Positive operators on three qubits: is AB + BA ≥ 0?

X, Y, Z are Pauli matrices, and a string is a product of them. Show that A and B are nonnegative, and decide whether AB + BA ≥ 0, as it would be for numbers.
  (a) A = 6 + 4X₁X₂ + 4X₁Z₂ + Y₁Y₃; B = 5 − 2X₁ − 2Z₂X₃
  (b) A = 2 + X₁X₂ − X₁Z₂ + Y₁Y₃; B = 8 − 4X₁ − 4Z₂X₃
  (c) A = 5 − 2X₁X₂ + 4X₁Z₂ + Y₁Y₃; B = 2 − X₁ + Z₂X₃
  (d) A = 6 − 2X₁X₂ − 4X₁Z₂ − 3Y₁Y₃; B = 4 + 2X₁ − 2Z₂X₃

Bounds are rounded outwards (lower ones down, upper ones up).

(a) A sum Σ aP of mutually anticommuting strings squares to Σ a², so it is at least −√(Σ a²). Splitting the terms into such groups,
  4X₁X₂ + 4X₁Z₂ + Y₁Y₃ ≥ −√(16 + 16 + 1) = −√33
and A ≥ 6 − √33 ≥ 0.25. Likewise
  −2X₁ − 2Z₂X₃ ≥ −4 (term by term)
and B ≥ 1. If A and B commuted, that would settle it. But AB − BA = 16iX₁Y₂X₃ + 4iZ₁Y₃ + 4iY₁Z₂Z₃.

Anticommuting pairs drop out of the symmetric product: AB + BA = 60 − 16X₂ + 40X₁X₂ − 16Z₂ − 16X₁X₃ + 40X₁Z₂ + 10Y₁Y₃ − 24X₁ − 24Z₂X₃. The question is whether M = AB + BA = 60 + 2H is nonnegative, where H = −8X₂ + 20X₁X₂ − 8Z₂ − 8X₁X₃ + 20X₁Z₂ + 5Y₁Y₃ − 12X₁ − 12Z₂X₃.

Take the state (unnormalized, with Z = 1 on ↑):
  3|↑↑↑⟩ + |↑↑↓⟩ − |↑↓↑⟩ − 2|↑↓↓⟩ + |↓↑↑⟩ + 3|↓↑↓⟩ − 2|↓↓↑⟩ − |↓↓↓⟩ on sites 1, 2 and 3, with ⟨X₁⟩ = 2/3, ⟨X₂⟩ = −2/3, ⟨Z₂⟩ = 1/3, ⟨X₁X₂⟩ = −14/15, ⟨X₁Z₂⟩ = ⟨Z₂X₃⟩ = 2/15, ⟨X₁X₃⟩ = 1, ⟨Y₁Y₃⟩ = −1/3
This gives ⟨H⟩ = −8·(−2/3) + 20·(−14/15) − 8·(1/3) − 8 + 20·(2/15) + 5·(−1/3) − 12·(2/3) − 12·(2/15) = −163/5 = −32.6. Then ⟨M⟩ = 60 + 2·(−32.6) = −5.2, so the inequality is false. M's least eigenvalue (uncertified) is about −5.569.

(b) Grouping the terms,
  X₁X₂ − X₁Z₂ + Y₁Y₃ ≥ −√(1 + 1 + 1) = −√3
and A ≥ 2 − √3 ≥ 0.26. Likewise
  −4X₁ − 4Z₂X₃ ≥ −8 (term by term)
and B ≥ 0. But AB − BA = 8iX₁Y₂X₃ + 8iZ₁Y₃ + 8iY₁Z₂Z₃.

Now AB + BA = 32 − 8X₂ + 16X₁X₂ + 8Z₂ + 8X₁X₃ − 16X₁Z₂ + 16Y₁Y₃ − 16X₁ − 16Z₂X₃. The question is whether M = AB + BA = 32 + 8H is nonnegative, where H = −X₂ + 2X₁X₂ + Z₂ + X₁X₃ − 2X₁Z₂ + 2Y₁Y₃ − 2X₁ − 2Z₂X₃.

Take the state:
  |↑↑↑⟩ − 2|↑↓↑⟩ + 5|↑↓↓⟩ − |↓↑↓⟩ − 5|↓↓↑⟩ + 2|↓↓↓⟩ on sites 1, 2 and 3, with ⟨X₁⟩ = ⟨Z₂X₃⟩ = 2/3, ⟨X₂⟩ = −2/15, ⟨Z₂⟩ = −14/15, ⟨X₁X₂⟩ = −1/3, ⟨X₁Z₂⟩ = ⟨Y₁Y₃⟩ = −2/3, ⟨X₁X₃⟩ = −1
This gives ⟨H⟩ = 2/15 + 2·(−1/3) − 14/15 − 1 − 2·(−2/3) + 2·(−2/3) − 2·(2/3) − 2·(2/3) = −77/15 ≤ −5.1333. Then ⟨M⟩ = 32 + 8·(−77/15) = −136/15 ≤ −9.0666, so the inequality is false. M's least eigenvalue is about −9.276.

(c) Grouping the terms,
  −2X₁X₂ + 4X₁Z₂ + Y₁Y₃ ≥ −√(4 + 16 + 1) = −√21
and A ≥ 5 − √21 ≥ 0.41. Likewise
  −X₁ + Z₂X₃ ≥ −2 (term by term)
and B ≥ 0. But AB − BA = 4iX₁Y₂X₃ + 2iZ₁Y₃ − 2iY₁Z₂Z₃.

Now AB + BA = 20 + 4X₂ − 8X₁X₂ − 8Z₂ + 8X₁X₃ + 16X₁Z₂ + 4Y₁Y₃ − 10X₁ + 10Z₂X₃. The question is whether M = AB + BA = 20 + 2H is nonnegative, where H = 2X₂ − 4X₁X₂ − 4Z₂ + 4X₁X₃ + 8X₁Z₂ + 2Y₁Y₃ − 5X₁ + 5Z₂X₃.

Take the state:
  3|↑↑↑⟩ − 7|↑↑↓⟩ + 3|↑↓↑⟩ − 2|↑↓↓⟩ + 7|↓↑↑⟩ − 3|↓↑↓⟩ + 2|↓↓↑⟩ − 3|↓↓↓⟩ on sites 1, 2 and 3, with ⟨X₁⟩ = ⟨X₁X₂⟩ = 54/71, ⟨X₂⟩ = 46/71, ⟨Z₂⟩ = 45/71, ⟨X₁Z₂⟩ = 30/71, ⟨X₁X₃⟩ = −1, ⟨Y₁Y₃⟩ = −35/71, ⟨Z₂X₃⟩ = −30/71
This gives ⟨H⟩ = 2·(46/71) − 4·(54/71) − 4·(45/71) + 4·(−1) + 8·(30/71) + 2·(−35/71) − 5·(54/71) + 5·(−30/71) = −838/71 ≤ −11.8028. Then ⟨M⟩ = 20 + 2·(−838/71) = −256/71 ≤ −3.6056, so the inequality is false. M's least eigenvalue is about −3.635.

(d) Grouping the terms,
  −2X₁X₂ − 4X₁Z₂ − 3Y₁Y₃ ≥ −√(4 + 16 + 9) = −√29
and A ≥ 6 − √29 ≥ 0.61. Likewise
  2X₁ − 2Z₂X₃ ≥ −4 (term by term)
and B ≥ 0. But AB − BA = −8iX₁Y₂X₃ + 12iZ₁Y₃ − 12iY₁Z₂Z₃.

Now AB + BA = 48 − 8X₂ − 16X₁X₂ − 16Z₂ + 16X₁X₃ − 32X₁Z₂ − 24Y₁Y₃ + 24X₁ − 24Z₂X₃. The question is whether M = AB + BA = 48 + 8H is nonnegative, where H = −X₂ − 2X₁X₂ − 2Z₂ + 2X₁X₃ − 4X₁Z₂ − 3Y₁Y₃ + 3X₁ − 3Z₂X₃.

Take the state:
  7|↑↑↑⟩ + 2|↑↑↓⟩ − |↑↓↓⟩ − 2|↓↑↑⟩ − 7|↓↑↓⟩ + |↓↓↑⟩ on sites 1, 2 and 3, with ⟨X₁⟩ = ⟨X₁Z₂⟩ = −14/27, ⟨X₂⟩ = −2/27, ⟨Z₂⟩ = 26/27, ⟨X₁X₂⟩ = 7/27, ⟨X₁X₃⟩ = −1, ⟨Y₁Y₃⟩ = 22/27, ⟨Z₂X₃⟩ = 14/27
This gives ⟨H⟩ = 2/27 − 2·(7/27) − 2·(26/27) + 2·(−1) − 4·(−14/27) − 3·(22/27) + 3·(−14/27) − 3·(14/27) = −212/27 ≤ −7.8518. Then ⟨M⟩ = 48 + 8·(−212/27) = −400/27 ≤ −14.8148, so the inequality is false. M's least eigenvalue is about −14.921.